Ground state of 15 particles with the Yukawa repulsion exp(−2r)/r in a 2D quartic trap

15 identical classical particles move in 2 dimensions, each with the energy U = ρ⁴/4 at distance ρ from the centre. Each of the 105 pairs adds v = exp(−2r)/r, with r the straight-line distance. Enclose the lowest energy E₀ over all configurations.

Bounds are rounded outwards (lower ones down, upper ones up). Gaps come from the printed bounds, and shares of the gap are rounded so that they add up.

The tangent in r² at r = 1.46 gives v ≥ 0.10934 − 0.033968r² (rounded outwards). As Σ_pairs r² ≤ 15 Σρ², each particle is left with U − 0.50952ρ² ≥ −0.25962, and E₀ ≥ 7.58. A regular 15-gon at ρ = 1.21 has the distances 0.503, 0.984, 1.422, 1.798, 2.096, 2.302, 2.407. Unrounded, they give v = 0.727, 0.142, 0.0409, 0.0152, 0.00722, 0.00435, 0.00337, with U = 0.5359, so E₀ ≤ 22.14.

The best of 600 numerical descents (one mirror line), with its particles grouped by ρ, and with distances and energies from the unrounded positions:
particles | ρ | azimuths φ (°) | nearest r | ΣU | Σv within
4 | 0.538 | 42 131 221 311 | 0.76 | 0.084 | 1.365
11 | 1.2 to 1.31 | 0 33 66 98 131 164 196 230 262 294 328 | 0.69 to 0.72 | 6.964 | 4.453
Pairs between rows add 4.263. The total, verified and rounded up, gives E₀ ≤ 17.129.

Let K(x, x′) = Σ_m K_m(ρ, ρ′) cos m(φ − φ′). If each K_m is a positive semidefinite form in a few functions of ρ, then Σ_ij K, with i = j included, is a sum of squares. Subtracting it and sharing the one-body terms among the pairs gives E₀ ≥ 105 min [v − 2K(x, x′) + W(x) + W(x′)] with W = [U − K(x, x)]/14. With functions adapted to the trial configuration above, a semidefinite program picks K at sampled positions, and the minimum is then bounded rigorously on small cells, and far out by the growth of U. Its dual, the relaxed optimum, is a pair distribution that no configuration need have. The table gives its (uncertified) particle count and mean ρ in zones cut midway between the rows above. Gaps are relative to 15a|v′(a)| = 12.8, with a = 0.697 the median nearest distance.
functions for m = 0, 1, … | relaxed optimum | lower bound | gap | seconds
3 1 1 1 | 10.44 at 0.77, 4.56 at 1.34 | 11.94 | 41% | 7.8
4 2 2 1 1 1 | 2.43 at 0.45, 12.57 at 1.15 | 15.05 | 16% | 7.9
5 3 3 3 2 2 1 1 1 | 4.37 at 0.57, 10.63 at 1.26 | 16.738 | 3.1% | 11
7 5 5 4 4 3 3 2 2 2 1 1 1 | 4.42 at 0.57, 10.58 at 1.27 | 17.089 | 0.31% | 16
9 7 7 6 6 5 5 5 4 4 3 3 2 2 2 1 1 1 | 4.4 at 0.57, 10.6 at 1.27 | 17.082 | 0.37% | 24
Where the bound falls, the larger basis gained less than was lost in solving and verifying.

A harmonic costs nothing on a thin ring where its own sum vanishes. On the trial's largest row, the unrounded angles give Σ_ij cos m(φ − φ′) = 0.0001, 1×10⁻⁸, 0.0003, 0.01, 3×10⁻⁶, 2×10⁻⁵, 0.04, 0.002, 8×10⁻⁷, 0.01, 120.77, 0.02 for m = 1 to 12. Of the best kernel's gap of 0.040 (with shares from unrounded values), 33% is the trial's Σ_ij K, led by m = 0 (31%). Passing from sampled positions to whole cells loses 20%, and the rest is pairs above the minimum.

The number n of particles with ρ < 0.875 is 4 in the trial and 4.42 in the best kernel's relaxed optimum. Once n is fixed, pairs with two, one or no particles there can have separate minima. For n = 4 a new kernel gives 6 × 0.153849 + 44 × 0.161417 + 55 × 0.165102 ≥ 17.106. One more kernel is made for n = 0 to 3 together and one for n = 5 to 15 together (38 s in all), and each n takes the best bound from any kernel, the earlier ones included:
n | E, at least
0 to 1 | 17.448
2 | 17.333
3 | 17.208
4 | 17.106
5 | 17.120
6 | 17.225
7 to 15 | 17.335
Bounds above 17.129 rule out all but n = 4 and 5 for a ground state. In all, 17.106 ≤ E₀ ≤ 17.129, a gap of 0.18% against the tangent's 75%.